The low levels of He₂H₆⁹⁺ as a piece of the triangular lattice

Nuclei 1–8, of charges 1, 1, 1, 2, 1, 2, 1, 1, are fixed in the xy plane at (0,1), (0,3), (1,0), (1,2), (3,0), (3,2), (4,1) and (4,3), with x in units of 0.5 and y in units of 0.5√3. An electron in ℝ³, at distances r₁, …, r₈ from them, has H = −½Δ − 1/r₁ − 1/r₂ − 1/r₃ − 2/r₄ − 1/r₅ − 2/r₆ − 1/r₇ − 1/r₈ in atomic units. Which levels lie below −4.35125, and in what order?

Bounds are rounded outwards (lower ones down, upper ones up). Gaps come from the printed bounds.

The point group C₂v makes the sites within {1,7}, {2,8}, {3,5} and {4,6} equivalent. Its 4 symmetry sectors are named here by a function that belongs to each, about the centroid, (s) being the invariant one. The second level of (s) is called 2(s). One s orbital on each of the 8 sites spans 4×(s) and 4×(x), and the 24 p orbitals span 8×(s), 8×(x), 4×(z) and 4×(xz).

The table gives the distances Rᵢⱼ and, from their unrounded values, the potential of the other charges Zⱼ and ⟨H⟩ (rounded up) in each nucleus's own 1s orbital.
site | to 1 | to 2 | to 3 | to 4 | to 5 | to 6 | to 7 | to 8 | Σ Zⱼ/Rᵢⱼ | 1s energy
1 | 0 | 1.73 | 1 | 1 | 1.73 | 1.73 | 2 | 2.65 | 6.19 | −5.64
2 | 1.73 | 0 | 2.65 | 1 | 3 | 1.73 | 2.65 | 2 | 5.32 | −5.08
3 | 1 | 2.65 | 0 | 1.73 | 1 | 2 | 1.73 | 3 | 5.44 | −5.18
4 | 1 | 1 | 1.73 | 0 | 2 | 1 | 1.73 | 1.73 | 6.23 | −8.00

By Birman–Schwinger, the levels below −(2.95)²/2 are as many as the eigenvalues above 2.95 of Σ ZᵢPᵢₙ/n, where Zᵢ is site i's charge and Pᵢₙ projects on its shell n of Sturmians (hydrogen orbitals with exponent 2.95) in the inner product of −½Δ + 4.35125. Past shell N, replacing 1/n by 0 can only lower that count, and by 1/(N+1) only raise it. The larger count is finite once 10/(N+1) < 2.95, from N = 3 on. Interval arithmetic gives these numbers of levels in each sector, and of states in all:
N | (s) | (x) | (z) | others | states | time
2 | ≥1 | ≥0 | ≥0 | ≥0 | ≥1 | 20 ms
3 | 2–7 | 1–5 | 0–2 | 0–1 | 3–15 | 50 ms
4 | 2–5 | 1–3 | 1 | 0 | 4–9 | 70 ms
6 | 4 | 2 | 1 | 0 | 7 | 0.2 s
So exactly 7 states, not counting spin, lie below −4.35125.

Moving the exponent from 2.95 until a count changes encloses each level E.
level | N=4 (0.3 s) | N=6 (0.6 s) | N=10 (8.2 s) | functions | last gap/(−E)
1(s) | [−8.92, −7.74] | [−8.70, −8.47] | [−8.637, −8.591] | 880 | 0.5%
2(s) | [−6.49, −5.31] | [−6.32, −6.15] | [−6.285, −6.266] | 880 | 0.3%
3(s) | [−5.42, −3.81] | [−5.10, −4.81] | [−5.040, −5.011] | 880 | 0.6%
4(s) | [−4.99, −3.28] | [−4.68, −4.40] | [−4.632, −4.611] | 880 | 0.5%
1(x) | [−7.46, −5.66] | [−7.07, −6.71] | [−6.981, −6.920] | 880 | 0.9%
2(x) | [−5.50, −3.63] | [−5.14, −4.76] | [−5.069, −5.034] | 880 | 0.7%
1(z) | [−5.31, −4.56] | [−5.210, −5.131] | [−5.1994, −5.1944] | 660 | 0.1%
Of 14 pairs of levels in different sectors, these columns order 6, 12 and 13. N = 10 proves 1(s) < 1(x) < 2(s) < 1(z) < (2(x), 3(s), overlapping) < 4(s).

The counts are also what Lehmann's method needs. If (H−λ)(H+4.35125) is negative on the span of m independent trial functions of a sector, the top m of its counted levels lie above λ. With Ritz's upper bounds, even-tempered s, p, d and f Gaussians of that symmetry give
1(s) in [−8.619840, −8.619786], 2(s) in [−6.27877, −6.27858], 3(s) in [−5.03067, −5.03044] and 4(s) in [−4.62605, −4.62542] (428 functions, 110 s);
1(x) in [−6.958040, −6.958004] and 2(x) in [−5.056638, −5.056570] (428 functions, 111 s).
Taking the better of each pair of bounds, 1(s) < 1(x) < 2(s) < 1(z) < 2(x) < 3(s) < 4(s).

The first excitation, to 1(x), costs between 1.66 and 1.67.

With all lengths times 0.5, N = 10 gives 1(s) in [−14.031, −14.013], 1(x) in [−9.581, −9.561], 2(s) in [−9.403, −9.390], 1(z) in [−7.5091, −7.5066], 2(x) in [−6.028, −6.008], 3(s) in [−6.631, −6.611] and 4(s) in [−5.5858, −5.5760]. So on the way 2(x) crosses 3(s).